Stability against breakup of an exciton on a neutral double donor with hole mass 1 and electron mass 3 in a plane

Five point charges move in a continuous plane, with H = Σ pᵢ²/2mᵢ + Σᵢ<ⱼ qᵢqⱼ/rᵢⱼ and ħ = 1. Particles 1 to 5 have charges +2, −1, −1, −1, +1 and masses ∞, 3, 3, 3, 1. E is the bottom of the spectrum. No exclusion principle is imposed, as if identical particles were bosons or all had different internal states. Labels such as 12 name groups of particles. Is there a bound state, and by how much?

All bounds are rounded outwards (lower ones down, upper ones up), with T rounded up. Percentages come from the printed numbers and, except the first trial function's, are rounded down.

By the HVZ theorem the continuum starts at the lowest breakup into two fragments. A trial energy proves binding only against lower bounds on those. A fragment with no attraction counts as 0, and a pair with attraction −g/r and ν = 1/mᵢ + 1/mⱼ has −2g²/ν. Triples are bounded below by a verified local energy (Barta) or by their pairs, and quadruples by a splitting into triples. Upper bounds come from Gaussians or from their own breakups. Rounded outwards:
12, 13, 14: g = 2, ν = 1/3, energy −24
25, 35, 45: g = 1, ν = 4/3, energy −1.5
123, 124, 134: [−35.819, −35.699], at least 48% below its pair 12
125, 135, 145: [−24.048, −24.000], not shown to be below its pair 12
235, 245, 345: [−1.742, −1.730], at least 15% below its pair 25
1234: [−40.542, −38.808]
1235, 1245, 1345: [−36.130, −35.699]
2345: [−2.344, −1.730]

The breakups, up to symmetry, are:
fragments | their charges | energy
1234 + 5 | −1, +1 | [−40.542, −38.808]
123 + 45 | 0, 0 | [−37.319, −37.199]
1235 + 4 | +1, −1 | [−36.130, −35.699]
235 + 14 | −1, +1 | [−25.742, −25.730]
125 + 34 | +2, −2 | [−24.048, −24.000]
2345 + 1 | −2, +2 | [−2.344, −1.730]
234 + 15 | −3, +3 | 0
The lowest is 1234 + 5. If the lowest breakup has oppositely charged fragments, their 1/r tail binds them. So it's enough to get below the breakups whose fragments aren't oppositely charged, which lie at or above −37.319 (123 + 45). The fragments 1234 + 5 already do, so the system is bound whatever a trial function gives.

A first trial function is exp(−Σ aᵢⱼrᵢⱼ²), with a₁₂ = a₁₃ = a₁₄ = 24, a₂₅ = a₃₅ = a₄₅ = 0.32 and the rest zero. Its kinetic energy is Σaν ≈ (3 × 24 × 1/3 + 3 × 0.32 × 4/3) ≈ 25.3. Each ⟨1/r⟩ is √(2π/Ω), where Ω is the pair's resistance in a network of conductances aᵢⱼ: Ω₁₂ = Ω₁₃ = Ω₁₄ = 0.04130, Ω₁₅ = 1.056, Ω₂₃ = Ω₂₄ = Ω₃₄ = 0.08224, Ω₂₅ = Ω₃₅ = Ω₄₅ = 1.069. The potential energy is −6 × 12.33 + 2 × 2.439 + 3 × 8.741 − 3 × 2.424 ≈ −50.2. The total, about −24.9, is 39% short of −40.542.

Sums of such Gaussians, symmetrized and with every aᵢⱼ locally optimized as a random search adds terms, under a growing cap on their widths, give in ball arithmetic the upper bounds U. Margins are relative, and rounded down.
Gaussians | U | margin below −40.542 | below −38.808 (no proof) | seconds
1 | −33.5 | −17.4% | −13.7% | 0.02
4 | −39.4 | −2.82% | 1.52% | 0.1
12 | −40.2 | −0.844% | 3.58% | 0.6
35 | −40.456 | −0.213% | 4.24% | 1.9
100 | −40.503 | −0.0962% | 4.36% | 7.7
300 | −40.509 | −0.0814% | 4.38% | 41

The system is bound, as argued above. But U doesn't get below −40.542, so no least binding energy is proved. A separate splitting of H into triples gives E ≥ −44.42, so the binding energy is at most 5.62.

In the last trial state (⟨1/r⟩ is rounded so as to raise the energy, and ⟨r⟩ is uncertified):
pairs | qᵢqⱼ | ⟨1/r⟩ | ⟨r⟩ | ⟨r⟩ of the pair alone
12, 13, 14 | −2 | 17.002 | 0.139 | 0.0833
15 | +2 | 2.8450 | 0.603 | –
23, 24, 34 | +1 | 8.0848 | 0.218 | –
25, 35, 45 | −1 | 2.9823 | 0.611 | 0.667
Its potential energy is thus V ≤ −81.014, and its kinetic energy is found to be T ≤ 39.113/m₂ + 39.113/m₃ + 39.113/m₄ + 1.3969/m₅. For other masses the same state, best dilated, gives E ≤ −V²/(4T). That proves binding if it's below each breakup whose fragments don't have opposite charges, since a 1/r tail binds any that do. For a fragment of three or more, lighter particles keep the lower bound, and ones f times as heavy at worst multiply it by f. For example:
change | T | E ≤ | those breakups ≥ | verdict
m₂ × 0.5 | 53.548 | −30.64 | −37.32 (123 + 45) | undecided
m₂ × 0.9 | 41.959 | −39.10 | −37.32 (123 + 45) | bound
m₂ × 1.1 | 39.325 | −41.72 | −40.91 (123 + 45) | bound
m₂ × 2 | 33.992 | −48.27 | −73.14 (123 + 45) | undecided
m₅ × 0.5 | 41.907 | −39.15 | −36.68 (123 + 45) | bound
m₅ × 0.9 | 40.666 | −40.34 | −37.21 (123 + 45) | bound
m₅ × 1.1 | 40.383 | −40.63 | −37.43 (123 + 45) | bound
m₅ × 2 | 39.812 | −41.21 | −38.22 (123 + 45) | bound
m₂, m₃ and m₄ × 0.5 | 79.623 | −20.60 | −37.02 (123 + 45) | undecided
m₂, m₃ and m₄ × 0.9 | 44.856 | −36.57 | −37.28 (123 + 45) | undecided
m₂, m₃ and m₄ × 1.1 | 36.955 | −44.40 | −40.94 (123 + 45) | bound
m₂, m₃ and m₄ × 2 | 20.954 | −78.30 | −73.36 (123 + 45) | bound